What does it cost to align the spins of Mo¹³⁺?

Mo¹³⁺ (copper-like molybdenum) has 29 electrons and a fixed nucleus, with H = Σᵢ(−½∇ᵢ² − 42/rᵢ) + W (continuum, nonrelativistic, atomic units), where W sums 1/rᵢⱼ over 406 pairs. Bound the lowest energy E(S) at total spin S = 1/2, 5/2, 9/2, 13/2, 17/2, 19/2, 21/2, 27/2 and 29/2, and compare it with the ground state's, E₀.

Bounds, including those on the percentage cost of full polarization, are rounded outwards (lower ones down, upper ones up). Gaps and percentages come from the printed numbers.

The Hartree–Fock determinant [Ar] 3d¹⁰ 4s ²S gives E₀ ≤ −3919. A multiplet of spin S or more has a component with 29/2 + S electrons up and 29/2 − S down, which fill levels separately. Without W, shell n holds n² of each at −882/n²:

S | up, by shell | down, by shell | Σ 1/(2n²) | E(S) ≥
1/2 | 1 + 4 + 9 + 1 | 1 + 4 + 9 | 97/32 | −5348
5/2 | 1 + 4 + 9 + 3 | 1 + 4 + 7 | 859/288 | −5262
9/2 | 1 + 4 + 9 + 5 | 1 + 4 + 5 | 845/288 | −5176
13/2 | 1 + 4 + 9 + 7 | 1 + 4 + 3 | 277/96 | −5090
17/2 | 1 + 4 + 9 + 9 | 1 + 4 + 1 | 817/288 | −5005
19/2 | 1 + 4 + 9 + 10 | 1 + 4 | 45/16 | −4962
21/2 | 1 + 4 + 9 + 11 | 1 + 3 | 87/32 | −4796
27/2 | 1 + 4 + 9 + 14 | 1 | 39/16 | −4300
29/2 | 1 + 4 + 9 + 15 | 0 | 63/32 | −3473

This already excludes S = 29/2 for the ground state. Smearing the 29 electrons to Gaussians of width s lowers their repulsion, and their difference from a screening charge (charges q shaped like exp(−r²/a²)) has a positive Coulomb energy. Dropping that square gives Onsager's inequality W ≥ Σᵢu(rᵢ) − D, with u(r) = maxₛ[Σq erf(r/√(a² + s²))/r − 1/(√(2π)s)] and D = ΣΣqq′/√(π(a² + a′²)). That leaves independent electrons, whose lowest levels we add up. In −½∇² − 42/r + u with no condition on the spin, (q, a) = (1.6, 0.035), (5.6, 0.1), (11.5, 0.27), (10.1, 0.48) gives D ≤ 1264.59 and, per electron, the lower bounds 1s² −733.93, 2s² −113.37, 2p⁶ −106.20, 3s² −28.65, 3p⁶ −25.74, 3d¹⁰ −20.26, 4s −11.59, so E₀ ≥ −2757.73 − 1264.59 ≥ −4023.

Refitting the screening for each S, and taking a determinant of that spin, brackets each excitation energy:

S | determinant | E(S) ≤ | E(S) ≥ | E(S) − E₀
1/2 | [Ar] 3d¹⁰ 4s | −3919 | −4023 | 0 to 104
5/2 | [Ar] 3d⁸ 4s 4p² | −3901 | −4002 | 0 to 122
9/2 | [Ar] 3d⁶ 4s 4p³ 4d | −3879 | −3977 | 0 to 144
13/2 | [Ne] 3s² 3p⁵ 3d⁵ 4s 4p³ 4d³ | −3849 | −3943 | 0 to 174
17/2 | [Ne] 3s² 3p³ 3d⁵ 4s 4p³ 4d⁵ | −3812 | −3901 | 18 to 211
19/2 | [Ne] 3s 3p³ 3d⁵ 4s 4p³ 4d⁵ 4f | −3788 | −3875 | 44 to 235
21/2 | 1s² 2s² 2p⁵ 3s 3p³ 3d⁵ 4s 4p³ 4d⁵ 4f² | −3684 | −3765 | 154 to 339
27/2 | 1s² 2s 2p³ 3s 3p³ 3d⁵ 4s 4p³ 4d⁵ 4f⁵ | −3345 | −3408 | 511 to 678
29/2 | 1s 2s 2p³ 3s 3p³ 3d⁵ 4s 4p³ 4d⁵ 4f⁶ | −2591 | −2640 | 1279 to 1432

Here are the certificates for four of these rows. For S = 13/2, (q, a) = (1.8, 0.036), (6.3, 0.11), (11.2, 0.29), (9.7, 0.76) and D ≤ 1113.30 (the unrounded sum of self-energies near 35.9, 144, 173, 49.4 and cross terms near 111, 77.8, 25.9, 257, 89.8, 151). For S = 17/2, (q, a) = (1.8, 0.036), (6.2, 0.11), (9.5, 0.27), (11.5, 0.76) and D ≤ 1074.01 (the unrounded sum of self-energies near 35.9, 139, 133, 69.4 and cross terms near 109, 70.8, 30.7, 228, 105, 153). For S = 21/2, (q, a) = (1.8, 0.036), (5.4, 0.11), (8.6, 0.26), (13.2, 0.74) and D ≤ 1003.02 (the unrounded sum of self-energies near 35.9, 106, 113, 93.9 and cross terms near 94.8, 66.5, 36.2, 186, 108, 163). For S = 29/2, (q, a) = (1.2, 0.05), (3.4, 0.12), (7.9, 0.28), (16.3, 0.68) and D ≤ 787.75 (the unrounded sum of self-energies near 11.5, 38.4, 88.9, 156 and cross terms near 35.4, 37.6, 32.4, 99.5, 90.6, 198). Lower bounds on the filled levels:

subshell | S = 13/2 | S = 17/2 | S = 21/2 | S = 29/2
1s | 1↑ 1↓ −741.72 | 1↑ 1↓ −743.91 | 1↑ 1↓ −750.84 | 1↑ −785.40
2s | 1↑ 1↓ −120.54 | 1↑ 1↓ −122.52 | 1↑ 1↓ −126.78 | 1↑ −142.25
2p | 3↑ 3↓ −113.56 | 3↑ 3↓ −115.58 | 3↑ 2↓ −120.35 | 3↑ −138.43
3s | 1↑ 1↓ −33.13 | 1↑ 1↓ −34.44 | 1↑ −36.07 | 1↑ −40.85
3p | 3↑ 2↓ −30.35 | 3↑ −31.71 | 3↑ −33.45 | 3↑ −38.82
3d | 5↑ −25.28 | 5↑ −26.75 | 5↑ −28.73 | 5↑ −34.80
4s | 1↑ −12.96 | 1↑ −13.39 | 1↑ −13.84 | 1↑ −15.11
4p | 3↑ −11.89 | 3↑ −12.32 | 3↑ −12.78 | 3↑ −14.15
4d | 3↑ −10.04 | 5↑ −10.47 | 5↑ −10.94 | 5↑ −12.30
4f | empty | empty | 2↑ −8.82 | 6↑ −9.75

So E(13/2) ≥ −2829.04 − 1113.30 ≥ −3943, E(17/2) ≥ −2826.80 − 1074.01 ≥ −3901, E(21/2) ≥ −2761.58 − 1003.02 ≥ −3765 and E(29/2) ≥ −1851.81 − 787.75 ≥ −2640. As −3901 > −3919, every ground state of Mo¹³⁺ has S ≤ 15/2. S = 13/2 is not excluded: its determinant is 70 above the best one, but its gap is 94. Between neighbouring rows the bounds prove E(19/2) < E(21/2), E(21/2) < E(27/2) and E(27/2) < E(29/2).

Each gap, split by evaluating the steps in the determinant, against its exchange energy X (uncertified):

S | gap | smearing loss | dropped square | the rest | X | gap/X
1/2 | 104 | 46 | 56 | 2 | 112 | 0.93
5/2 | 101 | 44 | 55 | 2 | 109 | 0.93
9/2 | 98 | 43 | 53 | 2 | 107 | 0.92
13/2 | 94 | 41 | 51 | 2 | 106 | 0.89
17/2 | 89 | 38 | 49 | 2 | 106 | 0.84
19/2 | 87 | 37 | 48 | 2 | 106 | 0.82
21/2 | 81 | 35 | 45 | 1 | 103 | 0.79
27/2 | 63 | 26 | 35 | 2 | 97.2 | 0.65
29/2 | 49 | 18 | 29 | 2 | 88.1 | 0.56

From S = 1/2 to 29/2 the antiparallel pairs, which no Fermi hole keeps apart, go from 210 to 0, and the smearing loss from 41% to 20% of X. Full polarization costs between 32.6% and 35.6% of the total binding energy.